Bounds on the magnetization curve of the spin-1/2 Heisenberg antiferromagnet on a modulated body-centred cubic lattice, J = (1, 1/2, 3/4)

Spins 1/2 sit on an infinite body-centred cubic lattice with a periodic pattern of couplings. Its 3D cell has three sites (A1 to A3), and A3(−1,0,0) is A3 shifted by (−1,0,0) cells. Each cell's twelve bonds form three symmetry classes:
class 1, J₁ = 1: A1–A2, A1–A3, A2–A3(−1,0,0) (making chains)
class 2, J₂ = 1/2: A1–A2(0,0,1), A1–A2(0,1,1), A1–A3(0,1,0), A1–A3(0,1,1), A2–A3(−1,1,0), A2–A3(−1,0,−1) (making a connected net)
class 3, J₃ = 3/4: A1–A1(1,0,0), A2–A2(1,0,0), A3–A3(1,0,0) (making chains)
H = Σ J Sᵢ·Sⱼ − h Σ Sᶻᵢ counts each bond once, with ħ = 1. Bound the ground-state energy per site e at every h ≥ 0, and the field h* at which all spins become polarized.

Decimal bounds and ranges are rounded outwards (lower ends down, upper ends up). Gaps and the trial energy's size come from the rounded bounds.

Let c₁, c₂, c₃ be the mean of ⟨S·S⟩ over each class, and m that of ⟨Sᶻ⟩. Then e = c₁ + c₂ + (3/4)c₃ − hm. A piece with total spin T has Tᶻ ≤ T, so any rising line under its levels, plotted against T, is an operator inequality in Tᶻ. Averaged over the piece's symmetry copies, it holds for these means in any state. S₁, S₂, … are a piece's spins as listed, and a sum of spins shares its letter with its quantum number.

The bond A1–A2 has levels −3/4, 1/4 at T = 0, 1, so c₁ ≥ max[−3/4, 2m − 3/4].
The bond A1–A2(0,0,1) likewise gives c₂ ≥ max[−3/4, 2m − 3/4].
The bond A1–A1(1,0,0) likewise gives c₃ ≥ max[−3/4, 2m − 3/4].
(a) On the eight-arm star {A1, A2, A3, A1(1,0,0), A1(−1,0,0), A2(0,0,1), A3(0,1,0), A2(0,1,1), A3(0,1,1)}, K = S₂+…+S₉ and T = S₁+K give S₁·K = (1/2)T(T+1) − (1/2)K(K+1) − 3/8. Its lowest level for each T is −1, −3/2, −2, −5/2, 2 at T = 1/2, 3/2, 5/2, 7/2, 9/2, and Tᶻ averages to 9m. So
  2c₁ + 4c₂ + 2c₃ ≥ max[−5/2, (81/2)m − 73/4].
(b) On the complete bipartite graph of 2 + 3 sites {A1, A2(1,0,0), A2, A3, A1(1,0,0)}, K = S₁+S₂, L = S₃+S₄+S₅ and T = K+L give K·L = (1/2)T(T+1) − (1/2)L(L+1) − (1/2)K(K+1). Its lowest level for each T is −5/2, −1, 3/2 at T = 1/2, 3/2, 5/2, and Tᶻ averages to 5m. So
  4c₁ + 2c₃ ≥ max[−5/2, (15/2)m − 13/4, (25/2)m − 19/4].

Minimizing e under these, with c₁ ≤ 1/4, c₂ ≤ 1/4, c₃ ≤ 1/4 and |m| ≤ 1/2, gives a broken line:
h | optimal c₁, c₂, c₃ | optimal m | e ≥
0 to 15/16 | −7/20, −7/40, −11/20 | 1/10 | −15/16 − (1/10)h
15/16 to 35/8 | −14/55, −73/220, −73/220 | 23/110 | −147/176 − (23/110)h
35/8 to 11/2 | −7/36, −7/36, −7/36 | 5/18 | −77/144 − (5/18)h
above 11/2 | 1/4, 1/4, 1/4 | 1/2 | 11/16 − (1/2)h
As e is concave in h, and its slope is at least −1/2, only the corners need proof, each by a positive combination of the inequalities:
  h = 0: e = (1/2)(c₁ + 2c₂ + c₃) + (1/4)(2c₁ + c₃) ≥ −5/8 − 5/16 = −15/16
  h = 15/16: e = (1/2)(c₁ + 2c₂ + c₃) + (1/16)(8c₁ + 4c₃ − 15m) ≥ −5/8 − 13/32 = −33/32
  h = 35/8: e = (c₂ − 2m) + (1/4)(c₃ − 2m) + (1/8)(8c₁ + 4c₃ − 15m) ≥ −3/4 − 3/16 − 13/16 = −7/4
  h = 11/2: e = (c₁ − 2m) + (c₂ − 2m) + (3/4)(c₃ − 2m) ≥ −3/4 − 3/4 − 9/16 = −33/16

Trial states give upper bounds. In the cone state the spins have azimuth 0° at A1, 180° at A2, 180° at A3, advancing by 180°, 0° and 0° per cell along the axes, and one polar angle θ. So e ≤ −(11/16) sin²θ + (11/16) cos²θ − (1/2)h cos θ, which is least at cos θ = (2/11)h, up to 1.
State 1 has all spins up: c₁ = 1/4, c₂ = 1/4, c₃ = 1/4 and m = 1/2, so e ≤ 11/16 − (1/2)h.

The pieces are added one at a time below. Gaps are relative to 0.687, the size of the trial energy at h = 0. The last column is what the inequalities allow once e is at most the trial energy, before that is rounded.
h | e ≥ from bonds | with (a) | with (b) | e ≤ | gap | m over its saturated value
0 | −2.063 | −1.188 | −0.938 | −0.687 (cone) | 37% | ≤ 0.49
1 | −2.063 | −1.188 | −1.045 | −0.732 (cone) | 46% | ≤ 0.60
2 | −2.063 | −1.297 | −1.254 | −0.869 (cone) | 56% | ≤ 0.69
3 | −2.063 | −1.516 | −1.463 | −1.096 (cone) | 53% | 0.10 to 0.78
4 | −2.063 | −1.735 | −1.672 | −1.414 (cone) | 38% | 0.25 to 0.87
5 | −2.063 | −1.954 | −1.924 | −1.823 (cone) | 15% | 0.39 to 0.96

Above h = 11/2 the lower bound equals the polarized state's energy, so h* ≤ 11/2 = 5.5. The cone is lower than that state up to h = 11/2. So h* = 11/2 exactly.